Three lower bounds compared for a quadratic-plus-quartic potential in two dimensions

(a) A particle in two dimensions has H = −∇² + V with V = r⁴/4 + 2r² (ħ²/2m = 1). E₀ is its lowest energy with angular momentum ℓ = 2. Bound E₀ by a solvable potential, by a factorization and by Temple's inequality.
(b) As in (a), with ℓ = 3.

Bounds are rounded outwards (lower ones down, upper ones up), and energy variances are rounded up. Gaps, percentages and ratios of misses come from the rounded numbers as printed.

(a) Writing ψ = r²e^(2iθ)f(r) makes f a radial function in 6 dimensions, with ∇²f = f″ + 5f′/r and weight r⁵.

The harmonic potential V₀ = 25r²/9 has levels eₙ = (5/3)(4n + 6). Since
  V − V₀ + 49/81 = r⁴/4 − 7r²/9 + 49/81 = (1/4)(r² − 14/9)² ≥ 0
min–max gives E₀ ≥ 10 − 49/81 = 761/81.

For real W(r), integrating ‖f′ + Wf‖² by parts gives H = A†A + U, with A = d/dr + W and U = V + div W − W², where div W = W′ + 5W/r (it is enough to treat f that vanish near r = 0). As A†A ≥ 0, E₀ ≥ inf U, and a number lies under U if the difference can be written with no negative term. With W = br² + ar, U = (1/4 − b²)r⁴ − 2abr³ + (2 − a²)r² + 7br + 6a, and inf U is largest near a = 1.59 and b = 0.102. For W = 17r²/160 + 8r/5,
  div W = 119r/160 + 48/5 and W² = 289r⁴/25600 + 17r³/50 + 64r²/25
  U = 6111r⁴/25600 − 17r³/50 − 14r²/25 + 119r/160 + 48/5
  U − 19/2 = r(r − 3/2)²(6111r/25600 + 9629/25600) + (641/20480)(r − 5/3)² + 547r/307200 + 2407/184320 ≥ 0
so E₀ ≥ 19/2 = 9.5.

Let E₁ be the next level in this sector. The harmonic potential V₀ = 25r²/9 has levels eₙ = (5/3)(4n + 6). Since
  V − V₀ + 5/8 = r⁴/4 − 7r²/9 + 5/8 = (1/4)(r² − 14/9)² + 13/648 ≥ 0
min–max gives E₁ ≥ 50/3 − 5/8 = 385/24 > 16. If E₁ ≥ ρ, then (H − E₀)(H − ρ) ≥ 0, so a state of mean energy η < ρ and variance σ² gives Temple's bounds η − σ²/(ρ − η) ≤ E₀ ≤ η.

For f = φ = e^(−7r²/8), (H − 21/2)f = (r⁴/4 − 17r²/16)φ. Averaging over the normalized φ², ⟨rⁿ⁺²⟩/⟨rⁿ⟩ = 2(n + 6)/7, so ⟨r²⟩ = 12/7, ⟨r⁴⟩ = 192/49, ⟨r⁶⟩ = 3840/343 and ⟨r⁸⟩ = 92160/2401. Then
  (f, (H − 21/2)f) = ⟨r⁴/4 − 17r²/16⟩ = 48/49 − 51/28 = −165/196
  ‖(H − 21/2)f‖² = ⟨r⁸/16 − 17r⁶/32 + 289r⁴/256⟩ = 5760/2401 − 2040/343 + 867/196 = 8403/9604
so η = 21/2 − 165/196 = 1893/196 and σ² = 8403/9604 − (165/196)² < 0.167. Thus E₀ ≥ 1893/196 − 0.167/(16 − 1893/196) > 9.6318.

So 9.6318 ≤ E₀ ≤ 9.6582, a gap of 0.27% of the height above the bottom of the well. Numerically (uncertified) E₀ ≈ 9.64787. On the same scale the lower bounds 9.3950, 9.5000 and 9.6318 miss it by 2.6%, 1.5% and 0.17%, and the upper by 0.11%. Here Temple's inequality comes 0.14787/0.01607 ≈ 9.2 times closer than the factorization.

(b) Writing ψ = r³e^(3iθ)f(r) makes f a radial function in 8 dimensions, with ∇²f = f″ + 7f′/r and weight r⁷.

The harmonic potential V₀ = 49r²/16 has levels eₙ = (7/4)(4n + 8). Since
  V − V₀ + 289/256 = r⁴/4 − 17r²/16 + 289/256 = (1/4)(r² − 17/8)² ≥ 0
min–max gives E₀ ≥ 14 − 289/256 = 3295/256.

For real W(r), integrating ‖f′ + Wf‖² by parts gives H = A†A + U, with A = d/dr + W and U = V + div W − W², where div W = W′ + 7W/r (it is enough to treat f that vanish near r = 0). With W = br² + ar, U = (1/4 − b²)r⁴ − 2abr³ + (2 − a²)r² + 9br + 8a, and inf U is largest near a = 1.63 and b = 0.110. For W = r²/10 + 33r/20,
  div W = 9r/10 + 66/5 and W² = r⁴/100 + 33r³/100 + 1089r²/400
  U = 6r⁴/25 − 33r³/100 − 289r²/400 + 9r/10 + 66/5
  U − 13 = r(r − 13/8)²(6r/25 + 9/20) + (17/160)(r − 369/272)² + 3103/696320 ≥ 0
so E₀ ≥ 13.

The harmonic potential V₀ = 4r² has levels eₙ = 2(4n + 8). Since
  V − V₀ + 4 = r⁴/4 − 2r² + 4 = (1/4)(r² − 4)² ≥ 0
min–max gives E₁ ≥ 24 − 4 = 20.

For f = φ = e^(−9r²/10), (H − 72/5)f = (r⁴/4 − 31r²/25)φ. Averaging over the normalized φ², ⟨rⁿ⁺²⟩/⟨rⁿ⟩ = 5(n + 8)/18, so ⟨r²⟩ = 20/9, ⟨r⁴⟩ = 500/81, ⟨r⁶⟩ = 5000/243 and ⟨r⁸⟩ = 175000/2187. Then
  (f, (H − 72/5)f) = ⟨r⁴/4 − 31r²/25⟩ = 125/81 − 124/45 = −491/405
  ‖(H − 72/5)f‖² = ⟨r⁸/16 − 31r⁶/50 + 961r⁴/625⟩ = 21875/4374 − 3100/243 + 3844/405 = 37951/21870
so η = 72/5 − 491/405 = 5341/405 and σ² = 37951/21870 − (491/405)² < 0.266. Thus E₀ ≥ 5341/405 − 0.266/(20 − 5341/405) > 13.148.

So 13.148 ≤ E₀ ≤ 13.188, a gap of 0.30% of the height above the bottom of the well. Numerically (uncertified) E₀ ≈ 13.1713. On the same scale the lower bounds 12.871, 13.000 and 13.148 miss it by 2.3%, 1.3% and 0.18%, and the upper by 0.13%. Here Temple's inequality comes 0.1713/0.0233 ≈ 7.4 times closer than the factorization.